NH⁷⁺ at a bond length of 0.15: a lower bound from the local energy, built term by term

An electron moves around two fixed nuclei on the z axis: A, of charge 7, at z = −0.075, and B, of charge 1, at z = 0.075. Its distances are a from A and b from B. E is the ground-state energy. In atomic units, without the constant Coulomb energy between A and B,
  H = −∇²/2 + V, with V = −7/a − 1/b.
A large variational calculation gives E ≈ −29.6834 (computed), and the continuum starts at 0. The task is to prove a lower bound without a basis set.

Use the prolate spheroidal coordinates λ = 20(a + b)/3 and μ = 20(a − b)/3, and let p = λ² − μ², so that λ ≥ 1, −1 ≤ μ ≤ 1 and V = 80μ/p − 320λ/(3p). The lowest state is unique and has no nodes, so it is a function of λ and μ. With Δ = ∇²,
  |∇λ|² = 1600(λ² − 1)/(9p), |∇μ|² = 1600(1 − μ²)/(9p), ∇λ·∇μ = 0, Δλ = 3200λ/(9p), Δμ = −3200μ/(9p).

The local energy of φ = exp(−S) is
  W = Hφ/φ = V + ΔS/2 − |∇S|²/2.
For any state ψ of this form, integration by parts gives ⟨ψ|H − W|ψ⟩ = ∫|∇ψ − ψ∇φ/φ|²/2 ≥ 0, so E ≥ inf W (Barta's inequality). Here S must be finite inside the region. It may have cusps, but no kink across a surface, which would add a delta function to W. W is concave in the coefficients of S, so optimizing them is a convex problem with one constraint for each configuration, and only a few constraints are active. Adding a multiple of f to S changes W at the rate Δf/2 − ∇S·∇f. It can raise the best bound by at most its coefficient times the sum of these rates, weighted by the active constraints' Lagrange multipliers. Limits are for ε → 0⁺. Where W diverges, the constraint is that its leading coefficient is not negative, and the rates are those of that coefficient. The rates use the printed coefficients. Multipliers and optimized values are only computed. The multipliers add up to 1, apart from those where W diverges, and negligible ones are left out. “Proved” means that W ≥ the bound, with its denominators cleared, was verified rigorously for all configurations by Bernstein subdivision. Proved bounds are rounded down, and the gaps and their percentages come from the bounds and E as printed.

Start with S = αλ + βμ, for which
  W = −800α²(λ² − 1)/(9p) − 800β²(1 − μ²)/(9p) + 320(5α − 3)λ/(9p) + 80(9 − 20β)μ/(9p).
With β = 0.45 and α = 0.6, E ≥ −32 is proved, which leaves a gap of 2.3 to the computed E.
At the optimum, the active constraints are:
  (1) λ = 6, μ = 1 (on the axis, 0.38 from B): W = −800α²/9 + 640α/21 − 320β/63 − 16, multiplier 1
  (2) λ = 1, μ = ε − 1 (at A): εW → 800α/9 + 800β/9 − 280/3, multiplier 0.46
  (3) λ = 1 + ε, μ = 1 (at B): εW → 800α/9 − 800β/9 − 40/3, multiplier 0.4
Constraint (1) lies on μ = 1, where
  W = −800α²/9 + 80(9 − 20β)/(9(λ² − 1)) + 320(5α − 3)λ/(9(λ² − 1)).

Each new term comes from a scan of simple ones, with constants sized from the variational wave function. Every candidate in turn is added, with all the coefficients roughly optimized, and one is picked by how much of the gap it closes, with a penalty for a long Δf. The other candidates shown are sampled afterwards, favouring those that gain, but leaving out any that beat it or nearly tie. Pairs of the candidates shown are tried too, though some may be skipped. A pair is kept only if it looks clearly better than those tried that include the term picked and have no tiny coefficient. The search also tries dropping a term that it added earlier, or changing any constant in it. These tries are reported only when they are adopted.

Round 1. About 25 candidates are tried for a term γf, including these:
  f = ln(4 − μ), Δf = (3200μ/(4 − μ) − 1600(1 − μ²)/(4 − μ)²)/(9p).
  f = ln(1 + λ), Δf = 1600/(9(λ² − μ²)).
  f = μ⁴, Δf = 6400(3μ² − 5μ⁴)/(9p).
  f = ln(10 + λ + μ), Δf = (3200(λ − μ)/(10 + λ + μ) + 1600(μ² − λ²)/(10 + λ + μ)²)/(9p).
  f = λμ², Δf = 3200(λ − 2λμ²)/(9p).
  f = μ², Δf = 3200(1 − 3μ²)/(9p).
  f = ln(1 + μ²), Δf = (3200(1 − 3μ²)/(1 + μ²) + 6400(μ⁴ − μ²)/(1 + μ²)²)/(9p).
With all the coefficients optimized again:
  f | rates at (1), (2), (3) | weighted sum | best γ | bound
  ln(4 − μ) | 1.7, −18, 30 | 5.4 | 0.67 | −29.98
  ln(1 + λ) | −13, 44, 44 | 25 | no gain (meaning under about 1% of what is left to gain)
  μ⁴ | −20, −360, −360 | −330 | −0.011 | −30.66
  ln(10 + λ + μ) | −5.1, 18, 0 | 3.2 | no gain
  λμ² | −140, −89, −89 | −220 | −0.017 | −31.01
  μ² | −10, −180, −180 | −160 | −0.021 | −30.13
  ln(1 + μ²) | −5.1, −89, −89 | −82 | −0.034 | −30.36
Keep ln(4 − μ), so that S = αλ + βμ + γ ln(4 − μ).
With γ = 0.67, β = 0.6265 and α = 0.57, E ≥ −29.99 is proved, which leaves a gap of 0.31.
At the optimum, the active constraints are:
  (1) λ = 2.22, μ = −0.77 (0.11 from A): multiplier 0.54
  (2) λ = 2.21, μ = 0.32 (0.14 from B): multiplier 0.46

Round 2. About 25 candidates are tried for a term δf, including these:
  f = ln(λ), Δf = 1600(1/λ² + 1)/(9p).
  f = ln(1 + μ²).
  f = ln(1 + λ).
  f = ln(λ² + μ²), Δf = 3200(2 + λ² + μ²)/(9(λ² + μ²)²).
  f = ln(1.5 − μ²), Δf = (3200(3μ² − 1)/(1.5 − μ²) + 6400(μ⁴ − μ²)/(1.5 − μ²)²)/(9p).
  f = ln(1.5 − μ), Δf = (3200μ/(1.5 − μ) − 1600(1 − μ²)/(1.5 − μ)²)/(9p).
  f = ln(2 − μ), Δf = (3200μ/(2 − μ) − 1600(1 − μ²)/(2 − μ)²)/(9p).
With all the coefficients optimized again:
  f | rates at (1), (2) | weighted sum | best δ | bound
  ln(λ) | −17, −15 | −16 | −0.015 | −29.760
  ln(1 + μ²) | −20, 9.1 | −6.6 | no gain
  ln(1 + λ) | −8.0, −7.1 | −7.6 | −0.038 | −29.694
  ln(λ² + μ²) | −28, −25 | −27 | −0.0047 | −29.861
  ln(1.5 − μ²) | −2.6, −15 | −8.3 | no gain
  ln(1.5 − μ) | −12, 11 | −1.4 | −0.0039 | −29.973
  ln(2 − μ) | −9.6, 10 | −0.58 | −0.015 | −29.974
Keep ln(1 + λ), so that S = αλ + βμ + γ ln(4 − μ) + δ ln(1 + λ).
With δ = −0.0384, γ = 0.65, β = 0.62136 and α = 0.57797, E ≥ −29.694 is proved, which leaves a gap of 0.011.
At the optimum, the active constraints are:
  (1) λ = 1.87, μ = −0.77 (0.083 from A): multiplier 0.42
  (2) λ = 1.9, μ = 0.32 (0.12 from B): multiplier 0.39
  (3) λ = 1/ε + 1, μ = 0 (far away, in the midplane): W → −800α²/9, multiplier 0.19
Constraint (3) lies on λ = 1/ε + 1, where
  W → −800α²/9.

Round 3. About 25 candidates are tried for a term ηf, including these:
  f = ln(10 + λ + μ).
  f = μ⁶, Δf = 3200(5μ⁴ − 7μ⁶)/(3p).
  f = ln(λ² + μ²).
  f = ln(1 + μ²).
  f = 1/(1.2 + μ), Δf = (3200μ/(1.2 + μ)² + 3200(1 − μ²)/(1.2 + μ)³)/(9p).
  f = ln(1.5 − μ).
With all the coefficients optimized again:
  f | rates at (1), (2), (3) | weighted sum | best η | bound
  ln(10 + λ + μ) | 5.0, −1.8, 0 | 1.4 | 0.0016 | −29.6926
  μ⁶ | 74, 6.4, 0 | 34 | 0.000019 | −29.6931
  ln(λ² + μ²) | −9.6, −6.3, 0 | −6.5 | −0.000093 | −29.6932
  ln(1 + μ²) | −30, 12, 0 | −7.9 | −0.00024 | −29.6925
  1/(1.2 + μ) | 120, 29, 0 | 62 | 0.0000045 | −29.6934
  ln(1.5 − μ) | −18, 15, 0 | −1.7 | −0.0038 | −29.6884
Keep ln(1.5 − μ), so that S = αλ + βμ + γ ln(4 − μ) + δ ln(1 + λ) + η ln(1.5 − μ).
With η = −0.0038, δ = −0.0385, γ = 0.669, β = 0.62394 and α = 0.57792, E ≥ −29.6886 is proved, which leaves a gap of 0.0052.

In all, S = 0.57792λ + 0.62394μ + 0.669 ln(4 − μ) − 0.0385 ln(1 + λ) − 0.0038 ln(1.5 − μ)
gives E ≥ −29.6886. The gap is 0.22% of the first one, and 0.018% of the binding energy. Optimized, all the terms give −29.6884, and leaving out one that was added earlier would give:
  without ln(4 − μ): −30.02
  without ln(1 + λ): −29.97